A moment bootstrap for the infinite-U Hubbard model on the sawtooth chain at n = 5/6

Spin-½ electrons move on an infinite one-dimensional lattice with sites A and B in each cell, and the operators c are projected so that no site is doubly occupied. Each cell's bonds, with the far end's cell offset in brackets, are of two types:
  α (base): A–A(1), with t = 1
  β (teeth): A–B, B–A(1), with t = 2
Coordination numbers are 4 for A, and 2 for B.

  H = −Σ_bonds t T_ij,

with T_ij = Σ_σ (c†_iσ c_jσ + h.c.) and n_i = n_i↑ + n_i↓. There are n = 5/6 electrons per site, or 5/3 per cell, and e is the ground-state energy per site. Which families of operators raise the lower bound on e most?

Bounds on e are rounded outwards (lower ones down, upper ones up). Gaps and percentages come from the rounded bounds.

For any operators O_a, the matrix ⟨O_a† O_b⟩ is positive semidefinite. The expectation values (moments) of a ground state averaged over the symmetries of H obey this. So the least energy of all symmetric moments that do, and that have the given density, is a lower bound, which a sum of squares certifies. Sites are named by position, so B1 is site B of cell 1. The equations of motion
  [c↑(A1), H] = −[c↑(A0) + c↑(A2)] − 2 [c↑(B0) + c↑(B1)] + 0.5 n(A1) [c↑(A0) + c↑(A2)] − (S(A1)·σ [c(A0) + c(A2)])↑ + n(A1) [c↑(B0) + c↑(B1)] − 2(S(A1)·σ [c(B0) + c(B1)])↑,
  [c↑(B0), H] = −2 [c↑(A0) + c↑(A1)] + n(B0) [c↑(A0) + c↑(A1)] − 2(S(B0)·σ [c(A0) + c(A1)])↑
suggest which O to try, with S_i the spin at i and σ the Pauli matrices.

Positive density matrices on single bonds, kept throughout, give e ≥ −0.85386. At that optimum the amplitudes g = ⟨c†_i↑ c_j↑⟩ around site A have Σg² = 2 × 0.104² + 2 × 0.081² ≈ 0.035, within Pauli's limit ⟨n↑⟩(1 − ⟨n↑⟩) = 0.396 × 0.604 ≈ 0.239. Operators are taken from windows: those of radius 0 to 5, counted in bonds, around the site A0 hold 1, 5, 9, 13, 17 and 21 sites. Taking as O every c_i and c†_i in the largest window gains nothing at this precision. That optimum has Σg² = 2 × 0.104² + 2 × 0.081² ≈ 0.035. The site is empty, spin up or spin down with probabilities 0.207, 0.3965 and 0.3965, and Cauchy–Schwarz limits Σg² to 0.207 × 0.3965 ≈ 0.082.

Upper bounds come from trial states. Uncorrelated sites, filled at random, have energy 0. A Fermi sea with one fixed spin direction on each site (a net spin of 0.42 per site) gives e ≤ −0.51381. Matrix-product states of bond dimension 16, 40 and 100 give e ≤ −0.76334, −0.76351 and −0.76356. A gap is the distance from a lower bound to −0.76356, relative to the energy 0.76356 gained over the uncorrelated sites.

Each round now tries every remaining family and keeps the best. One-site operators fill the window of radius 2, and the others that of radius 1, which has 6 bonds. Here a pair i, j is a bond; a triple i, j, k is any three connected sites; l is two bonds from i; ñ_i = n_i − 2/3. Adjoints and all spin components are included. The 5-site ρ is the density matrix of the sites A0 B0 A1 B1 A2. A ground state also has ⟨[H, O]⟩ = 0, which is tried for number-conserving O of low degree whose equation needs no new moments. Each entry is the rise of the rounded lower bound, in percent of the distance 0.09030 from −0.85386 to the upper bound, and 0 stands for anything under 0.05.
family | new moments at first | round 1 | round 2 | round 3 | round 4 | round 5 | round 6
{n_i, S_i, c†_i c_j} | 64 | 15.1 | 5.3 | 1.9 | 0.8 | 0.5 | kept
c_i c_j | 16 | 0 | 0 | 0 | 0 | 0 | 0
ñ_i c_j | 79 | 0 | 0 | 0.9 | 0.4 | 0.1 | 0.1
S_i c_j | 96 | 22.5 | 6.2 | kept | kept | kept | kept
ñ_i ñ_j | 10 | 0 | 0 | 0 | 0 | 0 | 0
c†_i c_j c_k | 342 | 0.1 | 0.6 | 3.9 | kept | kept | kept
c†_i c_l | 13 | 0 | 0 | 0 | 0 | 0 | 0.1
S_i c_l | 90 | 0 | 0 | 2.5 | 2.1 | kept | kept
5-site ρ | 314 | 38.7 | kept | kept | kept | kept | kept
⟨[H, O]⟩ = 0 | 0 | no equations | 0.6 | 0.3 | 0.3 | 0.3 | 0.2
Once S_i c_j is in, the gain from c†_i c_j c_k grows from 0.6% to 3.9%. Once S_i c_j is in, the gain from S_i c_l grows from 0% to 2.5%. Most of what S_i c_j offered in round 1 is also supplied by 5-site ρ.

In the ladder each row adds to those above it. The last columns are some uncertified means at one optimum. Sums and limits use their unrounded values.
added | moments | largest matrix | seconds for this solve alone | lower bound | gap | T_ij on α | T_ij on β | S_i·S_j on α | S_i·S_j on β | Σg² | its Cauchy–Schwarz limit
bonds only | 8 | 2 | <0.1 | −0.85386 | 12% | 0.414 | 0.323 | −0.167 | −0.224 | 0.035 | 0.082
c_i | 35 | 21 | <0.1 | −0.85386 | 12% | 0.414 | 0.323 | −0.184 | −0.212 | 0.035 | 0.082
5-site ρ | 349 | 30 | 0.3 | −0.81894 | 7.3% | 0.348 | 0.322 | −0.069 | −0.285 | 0.028 | 0.079
S_i c_j | 397 | 33 | 0.3 | −0.81332 | 6.5% | 0.342 | 0.321 | −0.080 | −0.273 | 0.028 | 0.079
c†_i c_j c_k | 631 | 69 | 0.9 | −0.80981 | 6.1% | 0.341 | 0.320 | −0.080 | −0.268 | 0.027 | 0.080
S_i c_l | 689 | 77 | 1 | −0.80790 | 5.8% | 0.336 | 0.320 | −0.083 | −0.263 | 0.027 | 0.079
{n_i, S_i, c†_i c_j} | 709 | 77 | 1 | −0.80748 | 5.8% | 0.341 | 0.319 | −0.089 | −0.260 | 0.027 | 0.079
⟨[H, O]⟩ = 0 | 709 | 77 | 1 | −0.80726 | 5.7% | 0.346 | 0.317 | −0.086 | −0.262 | 0.028 | 0.081
all the others at once | 767 | 89 | 1 | −0.80704 | 5.7% | 0.346 | 0.317 | −0.089 | −0.260 | 0.028 | 0.081

From the bound −0.80726 after round 6, leaving out 5-site ρ costs 0.00805; c_i costs 0.00642; S_i c_j costs 0.00621; c†_i c_j c_k costs 0.00258; S_i c_l costs 0.00161; {n_i, S_i, c†_i c_j} costs 0.00038; ⟨[H, O]⟩ = 0 costs 0.00022.

The gap 0.04348 of the best bound splits among the terms of H by the difference of their uncertified means:
term | coefficient per site | mean in the bound | in the best trial state | part of the gap
T_ij on α bonds | −0.5 | 0.3463 | 0.3099 | 0.018
T_ij on β bonds | −2 | 0.3170 | 0.3043 | 0.025

Result: −0.80704 ≤ e ≤ −0.76356, a gap of 5.7%. The best mean-field energy found, −0.51381, is too high by 0.24975 to 0.29323.